Moment hierarchy for the spin-1/2 Heisenberg model on the frustrated bilayer anisotropic triangular lattice, J = (0.6, 1, 0.8, 1, 0.4)

Spins 1/2 sit on the infinite frustrated bilayer anisotropic triangular lattice. Its 2D cell has two sites (A1, A2), and A1(0,1) is A1 shifted by (0,1) cells. Each cell's 13 bonds form five symmetry classes:
class 1, J₁ = 0.6: A1–A1(0,1), A1–A1(1,−1), A2–A2(0,1), A2–A2(1,−1) (in a layer, making separate nets)
class 2, J₂ = 1: A1–A1(1,0), A2–A2(1,0) (in a layer, making chains)
class 3, J₃ = 0.8: A1–A2 (rungs, making dimers)
class 4, J₄ = 1: A1–A2(0,1), A1–A2(0,−1), A1–A2(1,−1), A1–A2(−1,1) (diagonals between the layers, making separate nets)
class 5, J₅ = 0.4: A1–A2(1,0), A1–A2(−1,0) (diagonals between the layers, making chains)
H = Σ J Sᵢ·Sⱼ counts each bond once, with ħ = 1. Bound the ground-state energy per site, e.

Bounds and proved ranges are rounded outwards (lower ends down, upper ends up). Gaps and percentages come from the printed numbers.

Let c₁, c₂, c₃, c₄, c₅ be the means of ⟨S·S⟩ over each class. Then e = 1.2 c₁ + c₂ + 0.4 c₃ + 2c₄ + 0.4 c₅. Squares give a first bound. Their four-spin terms cancel by S×S = iS, and an unbonded pair is given its extreme S·S.
Let S be A1's spin, and L₁ the sum over A1(0,1), A1(0,−1), A1(1,−1), A1(−1,1), L₂ the sum over A1(1,0), A1(−1,0), L₃ the spin of A2, L₄ the sum over A2(0,1), A2(0,−1), A2(1,−1), A2(−1,1) and L₅ the sum over A2(1,0), A2(−1,0). For U = −3.45 S − 0.24 L₁ − 0.5 L₂ − 0.27 L₃ − 0.5 L₄ − 0.1 L₅ + iS×(0.49 L₁ + L₂ + 0.54 L₃ + L₄ + 0.21 L₅) and V = 1.72 + S·(0.49 L₁ + L₂ + 0.54 L₃ + L₄ + 0.21 L₅),
  0 ≤ U†·U + V² = 11.885275 + 6.2473 S·L₁ + 11.79 S·L₂ + 6.8634 S·L₃ + 11.79 S·L₄ + 2.7753 S·L₅ + 0.237675 L₁² + 0.975 L₁·L₂ + 0.5265 L₁·L₃ + 0.975 L₁·L₄ + 0.20235 L₁·L₅ + L₂² + 1.08 L₂·L₃ + 2L₂·L₄ + 0.415 L₂·L₅ + 0.2916 L₃² + 1.08 L₃·L₄ + 0.2241 L₃·L₅ + L₄² + 0.415 L₄·L₅ + 0.043075 L₅².
On average S·L₁ = 4c₁, S·L₂ = 2c₂, S·L₃ = c₃, S·L₄ = 4c₄, S·L₅ = 2c₅, L₁² ≤ 5 + 4c₂, L₁·L₂ ≤ 1 + 4c₁, L₁·L₃ = 4c₄, L₁·L₄ ≤ 2 + 4c₃ + 4c₅, L₁·L₅ ≤ 1 + 4c₄, L₂² ≤ 2, L₂·L₃ = 2c₅, L₂·L₄ ≤ 1 + 4c₄, L₂·L₅ ≤ 0.5 + 2c₃, L₃² = 0.75, L₃·L₄ = 4c₁, L₃·L₅ = 2c₂, L₄² ≤ 5 + 4c₂, L₄·L₅ ≤ 1 + 4c₁ and L₅² ≤ 2, so 34.8692 c₁ + 28.9789 c₂ + 11.5934 c₃ + 58.0754 c₄ + 11.6106 c₅ ≥ −26.12835.
Multiplying by 0.03444 gives e ≥ −0.89987 + R, with the remainder R = −0.0009 c₁ + 0.00197 c₂ + 0.00073 c₃ − 0.00012 c₄ + 0.00014 c₅ (rounded away from zero). Since c₁ ≤ 1/4, c₂ ≥ −3/4, c₃ ≥ −3/4, c₄ ≤ 1/4 and c₅ ≥ −3/4, R ≥ −0.00239. So e ≥ −0.9023.

Any state bounds e from above. These repeat a unit along the given cell vectors, perhaps with commuting or disjoint gates on top, so that interval arithmetic can evaluate them on the infinite lattice.
optimized unit | repeated by | e ≤
six unentangled spins | (1,1) (1,−2) | −0.475 + 10⁻⁶
six spins with 39 commuting gates exp(−iθSᶻSᶻ), one a bond, in local axes | (1,1) (1,−2) | −0.5891
one 16-site and one 8-site cluster | (3,0) (2,−4) | −0.5500
one 16-site and one 8-site cluster joined by six 4-site gates | (3,0) (2,−4) | −0.5902

The matrix ⟨P†Q⟩ over any list of operators is positive semidefinite in every state. A ground state averaged over symmetries keeps its energy, so entries can be equated under translations and 8 point operations, and many vanish or coincide by spin symmetries and time reversal. Optimizing over the remaining entries, or moments, is a semidefinite program, whose dual certificate is verified in interval arithmetic. The list is centred on A1, with 1 included, and reach is the sum of an operator's sites' distances from the centre, in bonds. For example, with A1, A1(0,1), A1(1,0) as sites 0 to 2, the matrix's real part, summed over components, includes
P \ Q | S₀ | S₁ | S₂ | iS₀×S₁ | iS₀×S₂
S₀ | 3/4 | c₁ | c₂ | −c₁ | −c₂
S₁ | c₁ | 3/4 | c₁ | c₁ | 0
S₂ | c₂ | c₁ | 3/4 | 0 | c₂
iS₀×S₁ | −c₁ | c₁ | 0 | 3/8 − (1/2)c₁ | (1/2)c₁
iS₀×S₂ | −c₂ | 0 | c₂ | (1/2)c₁ | 3/8 − (1/2)c₂

rung | operators added (how many) | moments | e ≥ | relative gap to −0.5902 | uncertified c₁, c₂, c₃, c₄, c₅ | seconds
1 | Sᵢ to reach 1 (14) | 13 | −1.4358 | 143% | −0.43, −0.26, 0.75, −0.43, −0.26 | <0.1
2 | Sᵢ to reach 4 (122) | 121 | −1.4358 | 143% | −0.43, −0.26, 0.75, −0.43, −0.26 | 0.1
3 | Sᵢ·Sⱼ on bonds to reach 2 (55) | 238 | −0.9203 | 56% | −0.18, −0.22, 0.22, −0.26, −0.11 | 0.2
4 | Sᵢ×Sⱼ on bonds to reach 2 (55) | 395 | −0.7082 | 20% | −0.15, −0.16, 0.22, −0.21, −0.07 | 0.6
5 | rank-2 SᵢSⱼ on bonds to reach 2 (55) | 395 | −0.7081 | 20% | −0.15, −0.16, 0.22, −0.21, −0.07 | 0.6
6 | products of spins two steps apart to reach 2 (180) | 1226 | −0.6820 | 16% | −0.15, −0.14, 0.21, −0.22, −0.05 | 3
7 | Sᵢ to reach 6 (254); Sᵢ·Sⱼ on bonds to reach 4 (187); Sᵢ×Sⱼ on bonds to reach 4 (187); rank-2 SᵢSⱼ on bonds to reach 4 (187) | 3916 | −0.6764 | 15% | −0.15, −0.14, 0.21, −0.21, −0.05 | 45
Rank 2 is the symmetric traceless part of the tensor product, and pairs two steps apart get all three products. The levels of a bond require −c₃ ≥ −0.25, but rungs 1 and 2 have −0.75 and −0.75. Rung 3 has −0.22. Here and below, a list inherits the bound of any list that it contains, where that is higher than its own solve gave.

Starting from rung 6's −0.6820, each group of operators is either dropped or extended by one shell, and the extensions' gains were used to choose rung 7:
operators | e ≥ if dropped | next reach (how many) | moments | e ≥ if extended
Sᵢ | −0.7018 | 5 (182) | 1286 | −0.6793
Sᵢ·Sⱼ on bonds | −0.6821 | 3 (127) | 1630 | −0.6820
Sᵢ×Sⱼ on bonds | −0.6936 | 3 (127) | 2030 | −0.6799
rank-2 SᵢSⱼ on bonds | −0.6821 | 3 (127) | 2434 | −0.6820
products of spins two steps apart | −0.7081 | 3 (540) | 3010 | −0.6818
Dropping products of spins two steps apart costs most, 0.0261 or 28% of that rung's gap. Of the extensions that were run, that of Sᵢ gains most, 0.0027 or 2.9% of that rung's gap. Adding Sᵢ·Sⱼ on bonds gained 0.5155 at first, but only 0.0001 of that is lost by dropping them now.

Rung 7 raises the −0.9023 worked out above to −0.6764, with a separate certificate that isn't printed. So −0.6764 ≤ e ≤ −0.5902, which is 0.1152 to 0.2014 below the unentangled state's −0.475. Diagonalizing 20 sites with periods (3,−1) (2,−4) gives an uncertified −0.6574. Minimizing and maximizing a mean under rung 6 and e ≤ −0.5902 bounds it too.
symmetry-averaged mean | rung 7, uncertified | best trial state | proved range
c₁ | −0.147 | −0.120 | −0.294 to 0.051
c₂ | −0.137 | −0.139 | −0.431 to 0.186
c₃ | 0.208 | 0.216 | not run
c₄ | −0.213 | −0.177 | not run
c₅ | −0.051 | −0.100 | −0.304 to 0.194
S·S on A1–A1(1,1) (2 steps) | 0.160 | not run | −0.172 to 0.248
S·S on A1–A1(1,−2) (2 steps) | 0.195 | not run | ≥ −0.083
S·S on A1–A1(2,1) (3 steps) | −0.018 | not run | ≥ −0.355
S·S on A1–A1(1,2) (3 steps) | −0.139 | not run | not run
S·S on A1–A1(2,2) (4 steps) | 0.150 | not run | not run

At other values of J₁, rung 6 and a state with commuting gates, its repeating unit and angles chosen afresh for each row, give these bounds, beside some of the rung's uncertified means:
J₁ | e ≥ | e ≤ | relative gap | c₁ | S·S on A1–A1(1,1)
0 | −0.6846 | −0.5960 | 15% | 0.16 | −0.01
0.2 | −0.6319 | −0.5206 | 21% | 0.09 | −0.02
0.4 | −0.6359 | −0.5423 | 17% | −0.08 | 0.14
0.8 | −0.7528 | −0.6419 | 17% | −0.20 | 0.13
1 | −0.8427 | −0.7373 | 14% | −0.24 | 0.09
1.4 | −1.0603 | −0.9318 | 14% | −0.29 | −0.02